Can He₂³⁺ as a diatomic hold together at any size?

Nuclei 1,2, each of charge 2, are fixed on the z axis at 0 and a. An electron in ℝ³, at distances r₁, r₂ from them, has H = −½Δ − 2/r₁ − 2/r₂ in atomic units. Does its ground energy E(a), plus the nuclear repulsion, ever fall below He⁺'s −2? If the charges are multiplied by t, below which t* does some size fall under the scaled atom's −2t²?

Bounds are rounded outwards (lower ones down, upper ones up), with coefficients of −1/a² rounded up and sizes after "up to" rounded down. The gap comes from the printed bounds.

The point group D∞h makes both sites equivalent. The repulsion is u/a with u = 4/1 = 4. So He₂³⁺ can be bound only where B = a(−2 − E) exceeds u.

Large a. For any vector field F, ‖∇ψ + Fψ‖² ≥ 0 shows that E is above the least value of W = potential + ½div F − ½F². Take F radial, of size Z(1 − r²/(0.5a)²), within 0.5a of each nucleus Z, and zero elsewhere. There the other charges Z′, at distances xa, attract by at most Φ/a + Gr/a², with Φ = Σ Z′/x and G = Σ Z′/(x(x − 0.5)). So W ≥ −Z²/2 − Φ/a − Gr/a² + (Z²r²/2 − 2Zr)/(0.5a)². Minimizing over r leaves −Z²/2 − Φ/a − (2 + 0.25G/Z)²/(0.5a²). Outside, W is harmonic, and it jumps up on leaving a sphere, so it is no lower. With exact distances and Φ and G rounded up, E is above this:
site 1: Φ = 2/1 ≈ 2 and G = 2/(1×0.5) ≈ 4, giving −2 − 2/a − 12.5/a².

Small a. E rises with a (Lieb–Simon) from the united atom's −8, so B ≤ u up to a = 4/6 ≥ 0.66. Birman–Schwinger floors carry that on. They keep 6 shells of Sturmians a site, and overstate the attraction by giving all later shells the next one's strength, 1/7:
E(0.66) ≥ −5.27 covers a ≤ 4/3.27, so up to 1.2.
E(1.2) ≥ −4.07 covers a ≤ 4/2.07, so up to 1.9.
E(1.9) ≥ −3.3 covers a ≤ 4/1.3, so up to 3.
E(3) ≥ −2.81 covers a ≤ 4/0.81, so up to 4.9.
E(4.9) ≥ −2.63 covers a ≤ 4/0.63, so up to 6.3.
From 6.3 on, the large-a formula gives B ≤ 3.99 ≤ 4. So no size of this He₂³⁺ is bound. With 1, 2, 3 and 4 shells the steps only get to 1.4, 2.4, 3.5 and 4.4. It takes 5 steps with 6 shells (50 ms) and 5 steps with 8 shells (60 ms).

Charges times t, at size a/t, have t² times the energy and t³ times the repulsion, so t* = sup B/u. The floors below use 20 shells, or where starred Neumann bracketing with a sphere around each nucleus. Between rows E rises, and a²E lies above its chord, being a minimum of functions linear in a. That gives a ceiling on B throughout the stretch from the row before. The last column, from Gaussians, is uncertified.
a | E ≥ | B ≤ | B ≤, throughout | B ≈
0.25 | −6.941 | 1.24 | 1.50 | 1.23
0.5 | −5.808 | 1.91 | 1.91 | 1.90
0.75 | −4.997 | 2.25 | 2.25 | 2.25
1 | −4.412 | 2.42 | 2.42 | 2.41
1.25 | −3.977 | 2.48 | 2.48 | 2.47
1.5 | −3.645 | 2.47 | 2.50 | 2.47
2 | −3.187 | 2.38 | 2.50 | 2.37
2.5 | −2.901 | 2.26 | 2.39 | 2.24
3 | −2.720 | 2.16 | 2.27 | 2.14
4 | −2.519 | 2.08 | 2.27 | 2.04
5 | −2.415 | 2.08 | 2.19 | 2.01
6 | −2.352 | 2.12 | 2.19 | 2.00
7.5 | −2.292 | 2.19 | 2.33 | 2.00
10 | −2.238 | 2.38 | 2.66 | 2.00
12.5 | −2.213 | 2.67 | 2.83 | 2.00
15 | −2.175* | 2.63 | 2.88 | 2.00
Beyond 15, the large-a formula gives B ≤ 2.84. At a = 1.25 a Sturmian trial function has E ≤ −3.973, so B reaches 2.46. The ceiling 2.88 comes from 12.5 ≤ a ≤ 15, where B is really about 2.00, so most of the slack there is in the floors. So 2.46/4 ≤ t* ≤ 2.88/4, or t* is in [0.615, 0.720], a gap of 17% of the lower end.